Magnetization curves of an Ising model on the tetragonal lattice of chains, with J₁, J₂, J₃ and J₄

The infinite tetragonal lattice of chains consists of the integer points (x, y, z), with metric R² = 3x² + 3y² + z². Each site has a spin σ = ±1, and H = Σ J σᵢσⱼ, counting each pair once, with couplings labelled by symmetry class.

class | R² | example | pairs per site
1 | 1 | (0,0,0) to (0,0,1) | 1
2 | 3 | (0,0,0) to (1,0,0) | 2
3 | 4 | (0,0,0) to (1,0,1), Δz = ±1 | 4
4 | 6 | (0,0,0) to (1,1,0) | 2

Bound the least energy per site E₀ at each magnetization M from 0 to 1, for (J₁, J₂, J₃, J₄) = (5, 2, 3, 4), (8, 1, 1, −2), (−12, 3, 1, 1) and (6, −5, 6, 6).

With spatial averages M = ⟨σ⟩ and C = ⟨σᵢσⱼ⟩, the energy per site is E = J₁C₁ + 2J₂C₂ + 4J₃C₃ + 2J₄C₄. An inequality that holds in every state of a small cluster can be averaged over all the cluster's symmetry images. That makes it a linear constraint on these moments in any configuration, periodic or not. Below, a, b, c, … are the values on a cluster's sites, in order, and brackets give the classes of their pairs. Coexisting domains of two structures attain the chord between their points (M, E). Kanamori's method proves a chord to be E₀ by writing E minus the chord as a sum of nonnegative terms.

For (5, 2, 3, 4), E = 5C₁ + 4C₂ + 12C₃ + 8C₄. A search of periodic cells suggests these structures, with moments (M, C₁, C₂, C₃, C₄):
I: σ = −1 only where y + z ≡ 0 mod 2 (2-site cell); (0, −1, 0, 0, −1); E = −13
II: σ = −1 only at (0,0,0), with periods (0,0,2), (1,1,1), (1,−1,1) (4-site cell); (1/2, 0, 0, 0, 0); E = 0
III: σ = +1 everywhere; (1, 1, 1, 1, 1); E = 29

On the pair a (0,0,0), b (1,1,0) [in class 4], L₁ = ⟨(1−a)(1−b)⟩ = 1 − 2M + C₄ ≥ 0.
On (0,0,0), (0,0,1) [in class 1], L₂ = ⟨(1−a)(1−b)⟩ = 1 − 2M + C₁ ≥ 0.
On the tetrahedron a (0,0,0), b (1,1,0), c (1,0,1), d (0,1,1) [ac, ad, bc, bd in class 3; ab, cd in 4], ⟨(a+b+c+d−1)²⟩ = 5 − 8M + 8C₃ + 4C₄ ≥ 1, as the sum is odd, so L₃ = 1 − 2M + 2C₃ + C₄ ≥ 0.
On the rectangle a (0,0,0), b (1,0,0), c (0,0,1), d (1,0,1) [ac, bd in 1; ab, cd in 2; ad, bc in 3], ⟨(a+b+c+d−1)²⟩ = 5 − 8M + 4C₁ + 4C₂ + 4C₃ ≥ 1, so L₄ = 1 − 2M + C₁ + C₂ + C₃ ≥ 0.
Chord I–II is exact, as E − (26M − 13) = 4L₁ + L₂ + 4L₃ + 4L₄ ≥ 0.
On (0,0,0), (1,0,1) [in class 3], L₅ = ⟨(1−a)(1−b)⟩ = 1 − 2M + C₃ ≥ 0.
On (0,0,0), (1,0,0) [in class 2], L₆ = ⟨(1−a)(1−b)⟩ = 1 − 2M + C₂ ≥ 0.
Chord II–III is exact, as E − (58M − 29) = 8L₁ + 5L₂ + 12L₅ + 4L₆ ≥ 0.

So in a field, with energy E − hM, M = 0 for 0 < h < 26, M = 1/2 for 26 < h < 58 and M = 1 for h > 58. A linear program at fixed M also bounds E₀, starting from the range that the one-site moment leaves each term alone (Fréchet's inequalities). The table gives its bound at the M of I and II as larger clusters are admitted, and the worst gap there, relative to the 13 by which I beats a random arrangement with the same M, which has E = 0.

M | 0 | 1/2 | gap
each term alone (Fréchet) | −29 | 0 | 123%
plus L on ≤ 4 sites | −13 | 0 | 0

For (8, 1, 1, −2), E = 8C₁ + 2C₂ + 4C₃ − 4C₄. The candidates are:
IV: σ = −1 only where z ≡ 0 mod 2 (2-site cell); (0, −1, 1, −1, 1); E = −14
V: σ = −1 only where 2x + 2y + z ≡ 0 mod 4 (4-site cell); (1/2, 0, 0, 0, 1); E = −4
III: M = 1, E = 10

Chord IV–V is exact, as E − (20M − 14) = 6L₂ + 2L₄ + 2L₅ + 4(1 − C₄) ≥ 0.
Chord V–III is exact, as E − (28M − 18) = 8L₂ + 4L₅ + 2L₆ + 4(1 − C₄) ≥ 0.
So M = 0 for 0 < h < 20, M = 1/2 for 20 < h < 28 and M = 1 for h > 28. At M = 0 the linear program's bound, with Fréchet's inequalities always kept, drops from −14 to −18 without L₄. No other single L matters there.

For (−12, 3, 1, 1), E = −12C₁ + 6C₂ + 4C₃ + 2C₄. The candidates are:
VI: σ = −1 only where x + y ≡ 0 mod 2 (2-site cell); (0, 1, −1, −1, 1); E = −20
VII: σ = −1 only at (0,0,0), with periods (0,0,1), (2,0,0), (0,2,0) (4-site cell); (1/2, 1, 0, 0, 0); E = −12
III: M = 1, E = 0

Chord VI–VII is exact, as E − (16M − 20) = 2L₃ + 6L₆ + 12(1 − C₁) ≥ 0.
Chord VII–III is exact, as E − (24M − 24) = 2L₁ + 4L₅ + 6L₆ + 12(1 − C₁) ≥ 0.
So M = 0 for 0 < h < 16, M = 1/2 for 16 < h < 24 and M = 1 for h > 24. At M = 0 the linear program's bound drops from −20 to −24 without L₃. No other single L matters there.

For (6, −5, 6, 6), E = 6C₁ − 10C₂ + 24C₃ + 12C₄. The candidates are:
IV: M = 0, E = −28
VIII: σ = −1 only where 2y + z ≡ 0 mod 4 (4-site cell); (1/2, 0, 1/2, 0, 0); E = −5
III: M = 1, E = 32

On (0,0,0), (1,0,0), (0,1,0) [ab, ac in 2; bc in 4], (b+c−a)² ≥ 1 gives L₇ = 1 − 2C₂ + C₄ ≥ 0.
Chord IV–VIII is exact, as E − (46M − 28) = 6L₂ + 7L₃ + 10L₅ + 5L₇ ≥ 0.
Chord VIII–III is exact, as E − (74M − 42) = 7L₁ + 6L₂ + 24L₅ + 5L₇ ≥ 0.
So M = 0 for 0 < h < 46, M = 1/2 for 46 < h < 74 and M = 1 for h > 74. At M = 0 the linear program's bound drops from −28 to −36 without L₃. No other single L matters there.

The searches whose results were kept took 0.01 s, with candidate clusters and inequalities already listed.